Temple and Schur bounds for Cu₂Ni₂ as a butterfly

Sites 1, 2 are Cu²⁺ (s = 1/2); sites 3, 4 are Ni²⁺ (s = 1). H = Σ J Sᵢ·Sⱼ over 5 bonds (model values, cm⁻¹):
J = 100 on 1–2
J = 44 on 2–4
J = 40 on 1–3, 1–4, 2–3
Bound E(S), the lowest energy of total spin S, and find the ground state's spin.

Bounds are rounded outwards (lower ones down, upper ones up), and the squared elements w and the terms of Schur's sum are rounded up. Errors and differences come from the printed numbers.

With S(…) summing spins, H is H₀ = 100 S₁·S₂ + 40 S(1,2)·S(3,4) plus V = 4 S₂·S₄. If S(1,2) and S(3,4) have spins a and b, H₀ has Kambe's levels ε = 30 a(a+1) − 20 b(b+1) + 20 S(S+1) − 75. Also 4 S₂·S₄ ≥ −4×(1/2)×(1 + 1) = −4.

By Weyl, a sector's nth level is at least its nth ε − 4; ρ is this bound for n = 2. Its first Kambe state has ⟨H⟩ = η ≥ E, where each bond of V adds J × projection factors × the dot product of the groups it joins. V's squared elements w to other states follow from 6j symbols, and only nonzero ones are listed. Temple gives E ≥ η − Σw/(ρ − η) if η < ρ. The Schur complement gives E ≥ L if L < ρ and Σ w/(ε − 4 − L) ≤ η − L.

S = 1, 4 multiplets: (a, b) = (1, 2) at ε = −95, (0, 1) at −75, (1, 1) at −15, (1, 0) at 25.
  η = −95 + 4×(1/2)×(1/2)×(−3) = −98, and ρ = −79.
  To (0, 1) at −75: w = 4²×5/24 < 3.334
  To (1, 1) at −15: w = 4²×5/48 < 1.667
  Temple: E ≥ −98 − 5.001/19 ≥ −98.264.
  Schur: L = −98.195 works, as 3.334/19.195 + 1.667/79.195 ≤ 0.1737 + 0.0211 = 0.1948 ≤ 0.195.

S = 0, 2 multiplets: (a, b) = (0, 0) at ε = −75, (1, 1) at −55.
  η = −75 + 0 = −75, and ρ = −59.
  To (1, 1) at −55: w = 4²×1/2 = 8
  Temple: E ≥ −75 − 8/16 ≥ −75.500.
  Schur: L = −75.486 works, as 8/16.486 ≤ 0.4853 ≤ 0.486.

S = 2, 3 multiplets: (a, b) = (0, 2) at ε = −75, (1, 2) at −15, (1, 1) at 65.
  η = −75 + 0 = −75, and ρ = −19.
  To (1, 2) at −15: w = 4²×3/8 = 6
  To (1, 1) at 65: w = 4²×1/8 = 2
  Temple: E ≥ −75 − 8/56 ≥ −75.143.
  Schur: L = −75.122 works, as 6/56.122 + 2/136.122 ≤ 0.107 + 0.0147 = 0.1217 ≤ 0.122.

Diagonalization certifies −98.160944 ≤ E(1) ≤ −98.160943. Errors from that upper end, relative to η − E ≈ −98 + 98.160943 = 0.160943, with Schur and Ritz keeping the lowest Kambe states exactly:
  Weyl: ≥ −99 (521%)
  Temple: ≥ −98.264 (64%)
  1 state: ≥ −98.195 (21%), ≤ −98 (100%)
  2 states: ≥ −98.16165 (0.44%), ≤ −98.144 (11%)
  3 states: ≥ −98.160946 (<0.01%), ≤ −98.160871 (0.045%)
Second-order perturbation theory, −98 − 3.334/20 − 1.667/80 ≈ −98.188, is too low by 17% of η − E.

For other spins Weyl gives E(3) ≥ 101 from (1, 2). So S = 1 is lowest, by between −75.486 + 98.160943 = 22.674943 and −75 + 98.160944 = 23.160944 cm⁻¹.